Three polarized electrons on a sphere around a monopole

Three polarized electrons move on a continuous sphere of radius R = 3 bohr, pierced evenly by ten flux quanta (all Landau levels, no Zeeman term). In units of R and ħ²/mR², and with kinetic momenta π, H = Σ½πᵢ² + ΣV over three pairs, with V = 3/r along the chord r. E is the lowest level with L = 3.

Bounds are rounded outwards (lower ones down, upper ones up). Gaps come from the printed numbers.

Shells l = 5, 6, 7, 8, … have energies 2.5, 8.5, 15.5, 23.5, … This symmetry first occurs in the configuration (5)³, and has 1, 4, 3, 3, 2, 7, 3, … multiplets at kinetic energies 7.5, 13.5, 19.5, 20.5, 25.5, 26.5, 28.5, … So r ≤ 2 gives E ≥ 7.5 + 3 × 1.5 = 12.

In Legendre polynomials 1/r = ΣPₖ and r = 4/3 − (4/5)P₁ − (4/21)P₂ − (4/45)P₃ − (4/77)P₄ − … By exchange symmetry and angular momentum J, that state and the first of some other symmetries have these numbers of pairs.
pair | J | ⟨1/r⟩ = ⟨P₀⟩ + ⟨P₁⟩ + … | ⟨r⟩ | L = 3 | L = 2 | L = 5 | L = 0
(5)², antisymmetric | 1 | 1 − 29/36 + 27/52 − 24/91 + 4/39 + … = 1265/2394 | 2750/1449 | 0 | 0 | 26/55 | 0
(5)², antisymmetric | 3 | 1 − 2/3 + 44/169 − 129/8281 − 23/507 + … ≈ 0.553339 | 1.82006 | 4/11 | 40/33 | 672/715 | 0
(5)², antisymmetric | 5 | 1 − 5/12 − 55/676 + 180/1183 − 20/507 + … ≈ 0.608769 | 1.67095 | 25/13 | 28/39 | 15/26 | 3
(5)², antisymmetric | 7 | 1 − 1/18 − 99/338 + 24/1183 + 32/507 + … ≈ 0.729462 | 1.42859 | 102/143 | 153/143 | 2/143 | 0
(5)², antisymmetric | 9 | 1 + 5/12 − 45/676 − 180/1183 − 12/169 + … ≈ 1.10801 | 1.03052 | 0 | 0 | 285/286 | 0
For L = 3, first order is 7.5 + 3 × (0.20121 + 1.17071 + 0.52032), so E ≤ 13.177. Bazley's V ≥ Π(ΠV⁻¹Π)⁻¹Π, with Π projecting on this configuration, puts 1/⟨r⟩ for ⟨1/r⟩, giving 7.5 + 3 × (0.19979 + 1.15089 + 0.49929) ≈ 13.050. The untouched levels start at 13.5, so E ≥ 13.049.

Projecting V + c on all products under a kinetic cut leaves the others above cut − 3c. For example 1/(V + 13.7) ≈ 0.0611 − 0.00822P₁ − 0.00621P₂ − 0.00491P₃ − … Against Rayleigh–Ritz there, relative to the Coulomb shift 5.66:
cut | multiplets | c | lower | upper | gap | time
20.5 | 8 | 2.4 | 13.1546 | 13.1595 | 0.087% | 50 ms
28.5 | 20 | 5.1 | 13.15724 | 13.15815 | 0.016% | 0.16 s
40.5 | 42 | 9.1 | 13.15771 | 13.15797 | 0.0046% | 0.55 s
54.5 | 87 | 13.7 | 13.157846 | 13.157899 | 0.00094% | 2.4 s
At the last cut c = 0 would give 13.157680. Altogether 13.157846 ≤ E ≤ 13.157899. In the trial state's main configurations, the projected (and trial) state has weight 0.998 (0.998) in (5)³ and 0.002 (0.002) in (5)²(6), and its pairs average P₁ ≈ −0.370 (−0.370), P₂ ≈ −0.092 (−0.092) and P₃ ≈ 0.111 (0.111).

The same method encloses those other symmetries' lowest levels.
symmetry | first in | first order | lowest level | against E
L = 2 | (5)³ | 7.5 + 3 × (0.67071 + 0.43706 + 0.78047) ≈ 13.165 | [13.14565, 13.14598] | 0.011866 to 0.012249 below
L = 5 | (5)³ | 7.5 + 3 × (0.24979 + 0.52006 + 0.35121 + 0.01020 + 1.10414) ≈ 14.206 | [14.0095, 14.0150] | 0.851601 to 0.857154 above
L = 0 | (5)³ | 7.5 + 3 × (1.82631) ≈ 12.979 | [12.97433, 12.97442] | 0.183426 to 0.183569 below